Counting the levels of a Coulomb-plus-logarithmic potential for bottomonium

In the continuum in three dimensions, H = −0.2∇² + V(r), in GeV and GeV⁻¹, for two quarks of mass 5, with V(r) = −0.3/r + 0.6 ln r. For E = 1.5, 1.3 and 1, limit the number N(ℓ) of levels below E with angular momentum ℓ, and the total Σ(2ℓ + 1)N(ℓ).

Limits and their constants are rounded outwards to the digits shown (lower ones down, upper ones up), before being turned into whole counts. The tables' limits and the percentages come from the printed numbers.

In t = ln r, N(ℓ) counts the levels of −d²/dt² − q below −λ², where λ = ℓ + ½ and q = r²(E − V)/0.2. At E = 1.5, q = 1.5r + 7.5r² − 3r² ln r, which peaks at r ≈ 7.6 and vanishes at 12.7. As q ≤ 93.17 ≤ 10.5², only ℓ ≤ 9 can count (Hardy). Each nodal interval needs its own share of ∫q₊^p dt, where q₊ = max(q, 0) (Bargmann for p = 1, otherwise Glaser–Martin–Grosse–Thirring):
∫q₊ dt ≈ 129.95, times 1/2, gives N ≤ 64.98/λ
∫q₊² dt ≈ 8174.5, times 3/16, gives N ≤ 1533/λ³
∫q₊⁴ dt ≈ 4.9046×10⁷, times 945/8192, gives N ≤ 5658000/λ⁷
∫√q₊ dt ≈ 21.014, times 2/π, gives N ≤ 13.38, as V is monotonic (Calogero–Cohn)
Solvable wells in t, with y ∝ r^b, give both limits. Morse's c + A(2y − y²) has ⌈(√A − √(λ² − c))/|b| − ½⌉ levels. Pöschl and Teller's c + Ay/(1 + y)² has ⌈(√(A + b²/4) − 2√(λ² − c))/b − ½⌉ levels. A negative count means none. Interval arithmetic proves:
(a) Aimed at ℓ = 6, y = (r/7.6)^(5/4) allows q ≥ −26.91 + 120(2y − y²), so N ≥ ⌈8.263 − 4√(λ² + 26.91)/5⌉.
(b) Aimed at ℓ = 0, y = (r/7.6)^(3/2) allows q ≥ −0.01 + 93(2y − y²), so N ≥ ⌈5.929 − 2√(λ² + 0.01)/3⌉.
(c) Aimed at ℓ = 6, y = (r/6.9)³ allows q ≤ 20.5 + 312y/(1 + y)², so N ≤ ⌈5.410 − 2√(λ² − 20.5)/3⌉ for λ² > 20.5.
(d) Aimed at ℓ = 0, y = r/7.6 allows q ≤ 95(2y − y²), so N ≤ ⌈9.247 − λ⌉.
The table has the three integral limits that depend on λ, which are to be rounded down, and the lettered ones, which are to be rounded up. Then come the range that all the limits prove, Calogero and Cohn's included, and the true N from a validated node count.
ℓ | p=1 | p=2 | p=4 | (a) | (b) | (c) | (d) | proved | N
0 | 129.96 | 12300 | 725000000 | 4.09 | 5.58 | none | 8.75 | 6–9 | 6
1 | 43.4 | 455 | 332000 | 3.94 | 4.92 | none | 7.75 | 5–8 | 6
2 | 25.992 | 98.2 | 9280 | 3.65 | 4.26 | none | 6.75 | 5–7 | 5
3 | 18.6 | 35.8 | 880 | 3.25 | 3.59 | none | 5.75 | 4–6 | 4
4 | 14.5 | 16.9 | 152 | 2.76 | 2.92 | none | 4.75 | 3–5 | 4
5 | 11.9 | 9.22 | 37.2 | 2.21 | 2.26 | 3.33 | 3.75 | 3–4 | 3
6 | 9.997 | 5.59 | 11.6 | 1.61 | 1.59 | 2.31 | 2.75 | 2–3 | 2
7 | 8.67 | 3.64 | 4.24 | 0.96 | 0.92 | 1.43 | 1.75 | 1–2 | 2
8 | 7.65 | 2.50 | 1.77 | 0.29 | 0.26 | 0.62 | 0.75 | 1 | 1
9 | 6.84 | 1.79 | 0.82 | −0.40 | −0.41 | −0.15 | −0.25 | 0 | 0
The total, 219, is bracketed by 6 + 15 + 25 + 28 + 27 + 33 + 26 + 15 + 17 = 192 and 9 + 24 + 35 + 42 + 45 + 44 + 39 + 30 + 17 = 285. For ℓ ≤ 9, Bargmann alone allows 1226, and all the integrals 551. Numerically, as λ rises from ½, N drops at λ ≈ 1.70, 3.20, 4.67, 6.12, 7.55 and 8.95. These have Σλ ≈ 32.19 and Σλ³ ≈ 1516, which are 50% and 99% of their Lieb–Thirring limits, 64.98 and 1533.

At E = 1.3, q = 1.5r + 6.5r² − 3r² ln r, which peaks at r ≈ 5.5 and vanishes at 9.22. As q ≤ 50.18 ≤ 7.5², only ℓ ≤ 6 can count. The integrals are about 70.610, 2387.1, 4150900 and 15.644, so N ≤ 35.31/λ, 447.6/λ³, 478900/λ⁷ and 9.96.
(a) Aimed at ℓ = 4, y = (r/5.5)^(5/4) allows q ≥ −13.91 + 64(2y − y²), so N ≥ ⌈5.900 − 4√(λ² + 13.91)/5⌉.
(b) Aimed at ℓ = 0, y = (r/5.5)^(3/2) allows q ≥ 50(2y − y²), so N ≥ ⌈4.214 − 2λ/3⌉.
(c) Aimed at ℓ = 4, y = (r/5)³ allows q ≤ 11.22 + 168y/(1 + y)², so N ≤ ⌈3.850 − 2√(λ² − 11.22)/3⌉ for λ² > 11.22.
(d) Aimed at ℓ = 0, y = r/5.5 allows q ≤ 51(2y − y²), so N ≤ ⌈6.642 − λ⌉.
ℓ | p=1 | p=2 | p=4 | (a) | (b) | (c) | (d) | proved | N
0 | 70.7 | 3590 | 61300000 | 2.88 | 3.88 | none | 6.15 | 4–7 | 5
1 | 23.6 | 133 | 28100 | 2.68 | 3.21 | none | 5.15 | 4–6 | 4
2 | 14.2 | 28.7 | 785 | 2.30 | 2.54 | none | 4.15 | 3–5 | 3
3 | 10.1 | 10.5 | 74.5 | 1.80 | 1.88 | 3.18 | 3.15 | 2–4 | 3
4 | 7.85 | 4.92 | 12.9 | 1.22 | 1.21 | 1.85 | 2.15 | 2 | 2
5 | 6.42 | 2.70 | 3.15 | 0.58 | 0.54 | 0.95 | 1.15 | 1 | 1
6 | 5.44 | 1.63 | 0.98 | −0.10 | −0.12 | 0.14 | 0.15 | 0 | 0
The total, 82, is bracketed by 4 + 12 + 15 + 14 + 18 + 11 = 74 and 7 + 18 + 25 + 28 + 18 + 11 = 107.

At E = 1, q = 1.5r + 5r² − 3r² ln r, which peaks at r ≈ 3.5 and vanishes at 5.77. As q ≤ 20.47 ≤ 5.5², only ℓ ≤ 4 can count. The integrals are about 29.330, 402.933, 116430 and 10.262, so N ≤ 14.67/λ, 75.56/λ³, 13440/λ⁷ and 6.54.
(a) Aimed at ℓ = 3, y = (r/3.5)^(5/4) allows q ≥ −6.7 + 27(2y − y²), so N ≥ ⌈3.656 − 4√(λ² + 6.7)/5⌉.
(b) Aimed at ℓ = 0, y = (r/3.5)^(3/2) allows q ≥ 20(2y − y²), so N ≥ ⌈2.481 − 2λ/3⌉.
(c) Aimed at ℓ = 3, y = (r/3.2)⁴ allows q ≤ 8.89 + 52y/(1 + y)², so N ≤ ⌈1.371 − √(λ² − 8.89)/2⌉ for λ² > 8.89.
(d) Aimed at ℓ = 0, y = r/3.2 allows q ≤ 21(2y − y²), so N ≤ ⌈4.083 − λ⌉.
ℓ | p=1 | p=2 | p=4 | (a) | (b) | (c) | (d) | proved | N
0 | 29.4 | 605 | 1730000 | 1.54 | 2.14 | none | 3.59 | 3–4 | 3
1 | 9.78 | 22.4 | 787 | 1.26 | 1.48 | none | 2.59 | 2–3 | 2
2 | 5.87 | 4.84 | 22.1 | 0.77 | 0.81 | none | 1.59 | 1–2 | 1
3 | 4.20 | 1.77 | 2.09 | 0.17 | 0.14 | 0.46 | 0.59 | 1 | 1
4 | 3.26 | 0.83 | 0.36 | −0.50 | −0.52 | −0.31 | −0.41 | 0 | 0
The total, 21, is bracketed by 3 + 6 + 5 + 7 = 21 and 4 + 9 + 10 + 7 = 30.

Where the rounded working above lands on a short decimal, the bound is taken one unit further out, to allow for the digits not shown.